Weighted clusters for the transverse-field Ising ferromagnet on the rhombus-decorated trellis lattice, J = (−1, −1, −1), h = 2.5

Spins 1/2 with Pauli matrices X, Y, Z sit on the infinite trellis lattice with every bond replaced by two paths of two bonds. Its 2D cell has twelve sites (A1, A2, B1 to B4, C1 to C4, D1, D2), and B1(1,0) is B1 shifted by (1,0) cells. Each cell's 20 bonds form three symmetry classes:
class 1, J₁ = −1: A1–B1, A1–B1(1,0), A1–B2, A1–B2(−1,0), A2–B3, A2–B3(1,0), A2–B4, A2–B4(1,0) (making one-dimensional strands)
class 2, J₂ = −1: A1–C1, A1–C2, A1–C3, A1–C4(1,0), A2–C1(−1,0), A2–C2, A2–C3, A2–C4 (making one-dimensional strands)
class 3, J₃ = −1: A1–D1(0,1), A1–D2(0,1), A2–D1, A2–D2 (making squares)
H = Σ J ZᵢZⱼ − h Σ Xᵢ counts each bond once, with h = 2.5. Bound the ground-state energy per site, e.

Bounds are rounded outwards (lower ones down, upper ones up). Gaps and percentages come from the printed numbers.

Let z₁, z₂, z₃ be the means of ⟨ZZ⟩ over each class and x(A), x(B), x(C), x(D) those of ⟨X⟩ over each letter's sites. Then e = −(2/3)z₁ − (2/3)z₂ − (1/3)z₃ − (5/12)x(A) − (5/6)x(B) − (5/6)x(C) − (5/12)x(D). A site's X term anticommutes with its half of its bonds, of norm 5 at an A site, 1 at a B site, 1 at a C site and 1 at a D site. Their squares add, so e ≥ −(1/6)√(2.5² + 5²) − (1/3)√(2.5² + 1²) − (1/3)√(2.5² + 1²) − (1/6)√(2.5² + 1²) ≥ −3.1756.

Any state bounds e from above. These repeat a unit along the given cell vectors, perhaps with commuting or disjoint gates on top, so that interval arithmetic can evaluate them on the infinite lattice.
optimized unit | repeated by | e ≤
twelve unentangled spins | (1,0) (0,1) | −2.7500
twelve spins with 20 commuting gates exp(−iθSᶻSᶻ), one a bond, in local axes | (1,0) (0,1) | −2.7614
one 12-site cluster | (1,0) (0,1) | −2.7571
one 13-site and one 11-site cluster joined by four 4-site gates | (1,0) (1,−2) | −2.7613

For Anderson's cluster bound, spread one cell's total couplings, −8 for z₁, −8 for z₂, −4 for z₃, −5 for x(A), −10 for x(B), −10 for x(C) and −5 for x(D), over the matching terms in a cluster, to make an operator W. Averaged over its symmetry copies, ⟨W⟩ = 12e in the ground state, so e ≥ λ/12 for its lowest eigenvalue λ. The weights can be tuned, and other terms added with weights that cancel over equivalent places, since neither changes that average. These are five of 37 clusters tried with tuned weights, each the best trade-off of bound and simplicity in its size range, except IV, picked as a weaker contrast:
I, a class-2 bond with four of its ten neighbours: A1, C1, C4(1,0), A2(1,0), B1(1,0), D2(0,1)
II, a class-1 bond with six of its ten neighbours: A1, B1, B2(−1,0), A1(−1,0), C2, D2(0,1), C1, C3
III, a class-1 bond with eight of its ten neighbours and one further site: A1, B1, B2(−1,0), A1(−1,0), C2, D2(0,1), C1, C3, D1(0,1), C4(1,0), A2
IV, D1 with its two neighbours and eight further sites: D1, A2, A1(0,−1), B4, B2(0,−1), B4(1,0), B2(−1,−1), C3, C4, C3(0,−1), C4(1,−1)
V, A1 with its ten neighbours and two further sites: A1, C1, C2, C3, C4(1,0), B1, B1(1,0), B2(−1,0), B2, D1(0,1), D2(0,1), A2, A1(−1,0)

The table has certified lower bounds on e, with the number of free weights in brackets. The gap is from a row's best bound to the best trial state's energy, relative to that energy's magnitude, 2.7614.
cluster | sites | bonds by class | equal weights | tuned weights | added pair terms | added three-site terms | gap | seconds
I | 6 | 1+4+1 | −2.8911 | −2.8529 (5) | −2.8523 (11) | −2.8523 (29) | 3.3% | 0.1
II | 8 | 4+3+1 | −2.8612 | −2.8148 (9) | −2.8140 (31) | −2.8139 (115) | 1.9% | 0.7
III | 11 | 4+6+2 | −2.8435 | −2.7878 (6) | −2.7829 (27) | not run | 0.78% | 2
IV | 11 | 4+4+2 | −2.8391 | none free | none free | none free | 2.8% | 0.3
V | 13 | 6+6+2 | −2.8560 | −2.7797 (8) | −2.7749 (52) | not run | 0.49% | 26
On V, tuned weights close 81% of the gap from −2.8560 and added pair terms 5.1%. The 8 sites of II beat the 11 of IV by 0.0252.

Number the sites of III from 1 to 11. Each row's terms share its weight evenly.
for | terms | equal weight | mean in a ground state of that W | tuned weight
z₁ | 1–2, 1–3 | −4 | 0.469 | −5.4
z₁ | 2–4, 3–4 | −4 | 0.438 | −2.6
z₂ | 1–5, 1–8 | −8/3 | 0.520 | −4
z₂ | 1–7, 1–10 | −8/3 | 0.405 | −2.7
z₂ | 5–11, 8–11 | −8/3 | 0.455 | −1.3
z₃ | 1–6, 1–9 | −4 | 0.545 | −4
x(A) | 1 | −5/3 | 0.432 | −4.5
x(A) | 4 | −5/3 | 0.764 | −0.4
x(A) | 11 | −5/3 | 0.799 | −0.1
x(B) | 2, 3 | −10 | 0.852 | −10
x(C) | 5, 8 | −5 | 0.813 | −6.9
x(C) | 7, 10 | −5 | 0.911 | −3.1
x(D) | 6, 9 | −5 | 0.832 | −5
Equal weights let x(A) be 0.432 on site 1 but 0.799 on the equivalent site 11. Tuning gives these two terms the weights −4.5 and −0.10, and both means become 0.563 in a mixture of the tuned W's lowest states. With these rounded weights, interval Cholesky factorization proves W ≥ −33.4535, so e ≥ −2.7878.

That optimum still tells apart operators that the lattice makes equivalent. Added terms equalize the set below, the best of up to four tried, using one of the 21 further free weights.
added terms | mean beforehand | weight
Z₁Z₁₁ | 0.646 | −0.6
Z₄Z₁₁ | 0.741 | 0.6
The 13 earlier weights are now −5.7, −2.3, −4, −3, −1, −4, −5, 0, 0, −10, −6.4, −3.6, −5. With this rounding, W ≥ −33.4089, so e ≥ −2.7841, a gain of 0.0037. The table's −2.7829 comes from a separate certificate, with all 27 free weights tuned to seven decimals.

The best lower bound is the table's entry for V with added pair terms, whose certificate isn't printed. So −2.7749 ≤ e ≤ −2.7614, which is 0.0114 to 0.0249 below the unentangled state's −2.7500. Quantum Monte Carlo on 864 sites at temperature 1/10 gives an uncertified −2.7635 ± 0.0006.
uncertified mean | optimum of cluster V | best trial state | difference × coefficient in e
z₁ | 0.4808 | 0.5233 | −0.0283
z₂ | 0.4819 | 0.5234 | −0.0277
z₃ | 0.4871 | 0.5233 | −0.0121
x(A) | 0.5173 | 0.4433 | 0.0308
x(B) | 0.8416 | 0.8182 | 0.0195
x(C) | 0.8419 | 0.8182 | 0.0198
x(D) | 0.8454 | 0.8182 | 0.0113
The last column adds up to 0.0133, which differs from cluster V's gap of 0.0135 owing to rounding.

Retuning cluster III, without added terms, at other values of h gives these bounds, beside some of its uncertified means:
h | e ≥ | x(A) | x(B) | x(C) | x(D)
1 | −1.8731 | 0.12 | 0.45 | 0.45 | 0.45
1.5 | −2.1093 | 0.21 | 0.61 | 0.61 | 0.61
2 | −2.4158 | 0.36 | 0.74 | 0.75 | 0.75
3 | −3.2130 | 0.73 | 0.91 | 0.92 | 0.93
3.5 | −3.6694 | 0.83 | 0.94 | 0.96 | 0.96
4.5 | −4.6222 | 0.91 | 0.97 | 0.98 | 0.98
Used as a trial state at another h, the original ground state has energy e + (−(1/6)x(A) − (1/3)x(B) − (1/3)x(C) − (1/6)x(D))(h − 2.5), which can't be below that row's bound. Since e ≤ −2.7614, h = 3 gives (1/6)x(A) + (1/3)x(B) + (1/3)x(C) + (1/6)x(D) ≤ (−3.2130 + 2.7614)/(−0.5) ≤ 0.904 and h = 2 gives (1/6)x(A) + (1/3)x(B) + (1/3)x(C) + (1/6)x(D) ≥ (−2.4158 + 2.7614)/0.5 ≥ 0.691.